Contact forces on a line: energy bounds for ABC with masses 2 : 1 : 6

Particles on a continuous line, at zero total momentum, have H = Σpᵢ²/2mᵢ − Σgᵢⱼ δ(xᵢ − xⱼ), with ħ = 1, masses m_A = 2, m_B = 1 and m_C = 6, and couplings g_AC = 1, g_BC = 4 and g_AB = 1, 2 or 5. Bound the bottom E of the spectrum of ABC, and test its stability.

Bounds given as decimals are rounded outwards (lower ones down, upper ones up), and decimal values of ε down. Percentages come from the printed numbers.

Pairs. If the kinetic energy is shared out as Σaᵢⱼpᵢⱼ², with pᵢⱼ conjugate to xᵢ − xⱼ, each attractive pair contributes at least −g²/4a. With μ the reduced mass, the naive a = 1/(4μ) drops the pairs' overall motion, and Hall and Post's a = (mᵢ + mⱼ)/(2μΣm) does not. Their optimized version also mixes spectators' momenta into each pᵢⱼ (particles are numbered alphabetically). Percentages are gaps to the best upper bound, relative to its size.
For g_AB = 1, the attractive pairs AB, AC and BC get a = (3/8, 1/6, 7/24) and E ≥ −2/3 − 3/2 − 96/7 = −667/42 (76%), or a = (1/4, 8/27, 49/108) and E ≥ −1 − 27/32 − 432/49 ≥ −10.661 (18%). With p₁₂ = (p₁ − p₂)/2 − (5/26)p₃, p₁₃ = (p₁ − p₃)/2 − (2/5)p₂ and p₂₃ = (p₂ − p₃)/2 − (3/10)p₁, the shares can be a = (0.22875, 0.20130, 0.55966), rounded down, and E ≥ −9.483 (5.1%).
For g_AB = 2, the attractive pairs AB, AC and BC get a = (3/8, 1/6, 7/24) and E ≥ −8/3 − 3/2 − 96/7 = −751/42 (63%), or a = (1/4, 8/27, 49/108) and E ≥ −4 − 27/32 − 432/49 ≥ −13.67 (24%). With p₁₂ = (p₁ − p₂)/2 − (7/58)p₃, p₁₃ = (p₁ − p₃)/2 − (7/22)p₂ and p₂₃ = (p₂ − p₃)/2 − (7/30)p₁, the shares can be a = (0.3625, 0.1562, 0.5260), rounded down, and E ≥ −11.97 (8.9%).
For g_AB = 5, the attractive pairs AB, AC and BC get a = (3/8, 1/6, 7/24) and E ≥ −50/3 − 3/2 − 96/7 = −1339/42 (57%), or a = (1/4, 8/27, 49/108) and E ≥ −25 − 27/32 − 432/49 ≥ −34.67 (70%). With p₁₂ = (p₁ − p₂)/2, p₁₃ = (p₁ − p₃)/2 − (1/14)p₂ and p₂₃ = (p₂ − p₃)/2 − (1/14)p₁, the shares can be a = (0.5766, 0.1122, 0.4185), rounded down, and E ≥ −22.63 (11%).

Orderings. Cut space into the orderings of the particles, and split each contact's g into shares y and y′ for the two orderings that meet there. In one ordering, give the particles numbers u that step up by y from left to right. Completing the squares |∂ᵢΨ + 2mᵢuᵢΨ|², with Σmu shifted to 0, absorbs those shares and leaves the energy ε = −2[Σmu² − (Σmu)²/Σm], so E ≥ min ε. One choice is y = g/2. Another is Barta's, 2mᵢuᵢ = −∂ᵢ ln ψ for ψ = exp(−Σκᵢⱼ|xᵢ − xⱼ|) with κ = μg, and then ε is ψ's local energy. Mirror images are counted together.
For g_AB = 1, κ = 2/3 (AB), 3/2 (AC) and 24/7 (BC).
ordering | ε for y = g/2 | 2mu from ψ | its ε
ABC | −199/9 | −13/6, −58/21, 69/14 | −589/84
ACB | −79/9 | −13/6, −27/14, 86/21 | −829/84
BAC | −19/9 | −86/21, −5/6, 69/14 | −127/12
Halving is limited by ABC, where u = (0, 1/2, 5/2) and E ≥ −2[151/4 − (31/2)²/9] = −199/9 (145%). Barta's choice is limited by BAC, and gives E ≥ −127/12 (17%).
For g_AB = 2, κ = 4/3 (AB), 3/2 (AC) and 24/7 (BC).
ordering | ε for y = g/2 | 2mu from ψ | its ε
ABC | −268/9 | −17/6, −44/21, 69/14 | −523/84
ACB | −79/9 | −17/6, −27/14, 100/21 | −1147/84
BAC | −37/9 | −100/21, −1/6, 69/14 | −1123/84
Halving is limited by ABC, where u = (0, 1, 3) and E ≥ −2[55 − 19²/9] = −268/9 (171%). Barta's choice is limited by ACB, and gives E ≥ −1147/84 (24%).
For g_AB = 5, κ = 10/3 (AB), 3/2 (AC) and 24/7 (BC).
ordering | ε for y = g/2 | 2mu from ψ | its ε
ABC | −559/9 | −29/6, −2/21, 69/14 | −661/84
ACB | −79/9 | −29/6, −27/14, 142/21 | −2437/84
BAC | −139/9 | −142/21, 11/6, 69/14 | −2161/84
Halving is limited by ABC, where u = (0, 5/2, 9/2) and E ≥ −2[511/4 − (59/2)²/9] = −559/9 (205%). Barta's choice is limited by ACB, and gives E ≥ −2437/84 (43%).

Best shares. Maximizing min ε, with y + y′ ≥ g at each contact, is a convex problem, whose solution is rounded here. The last column compares its multipliers with the orderings' probabilities in the best one-term trial state, each rounded so that they add up to 1. For g_AB = 1:
ordering | y | ε | probability
ABC | −0.723, 1.928 | −9.061 | 0.308 / 0.339
ACB | 0.445, 2.072 | −9.068 | 0.458 / 0.452
BAC | 1.723, 0.555 | −9.060 | 0.234 / 0.209
So E ≥ −9.068, and with six decimals in y, E ≥ −9.064 (0.47%, 0.05 s).
For g_AB = 2:
ordering | y | ε | probability
ABC | −0.13, 1.76 | −11.23 | 0.281 / 0.336
ACB | 0.58, 2.24 | −11.13 | 0.443 / 0.420
BAC | 2.13, 0.42 | −11.16 | 0.276 / 0.244
So E ≥ −11.23, and with six decimals in y, E ≥ −11.16 (1.5%, 0.01 s).
For g_AB = 5:
ordering | y | ε | probability
ABC | 1.63, 1.01 | −21.13 | 0.268 / 0.346
ACB | 0.92, 2.99 | −20.98 | 0.392 / 0.335
BAC | 3.37, 0.08 | −20.94 | 0.340 / 0.319
So E ≥ −21.13, and with six decimals in y, E ≥ −21.01 (3.2%, 0.01 s).

Upper bounds. The state exp(−Σ c × gap between neighbours) is continuous if each rate c depends only on the two groups that the gap separates, and an ordering then has weight Π1/c, as does its mirror image.
For g_AB = 1, ψ has c = 13/6 (A|BC), 86/21 (B|AC) and 69/14 (C|AB), and the weighted mean of its ε gives E ≤ −8.961. Rates (2.4, 3.9, 5.2) give −9.003, and a sum of six such terms gives −9.022 (0.7 s).
For g_AB = 2, ψ has c = 17/6 (A|BC), 100/21 (B|AC) and 69/14 (C|AB), and the weighted mean of its ε gives E ≤ −10.76. Rates (3.2, 4.4, 5.5) give −10.92, and a sum of six such terms gives −10.99 (0.6 s).
For g_AB = 5, ψ has c = 29/6 (A|BC), 142/21 (B|AC) and 69/14 (C|AB), and the weighted mean of its ε gives E ≤ −19.39. Rates (5.7, 6.2, 6) give −20.07, and a sum of six such terms gives −20.35 (0.7 s).

Result. The same method bounds the fragments, whose energies are the break-up thresholds. For g_AB = 1, −9.064 ≤ E ≤ −9.022. The thresholds obey E(BC) ≥ −48/7, E(AC) ≥ −3/4 and E(AB) ≥ −1/3, so ABC is stable by at least 2.1. For g_AB = 2, −11.16 ≤ E ≤ −10.99. The thresholds obey E(BC) ≥ −48/7, E(AB) ≥ −4/3 and E(AC) ≥ −3/4, so ABC is stable by at least 4.1. For g_AB = 5, −21.01 ≤ E ≤ −20.35. The thresholds obey E(AB) ≥ −25/3, E(BC) ≥ −48/7 and E(AC) ≥ −3/4, so ABC is stable by at least 12.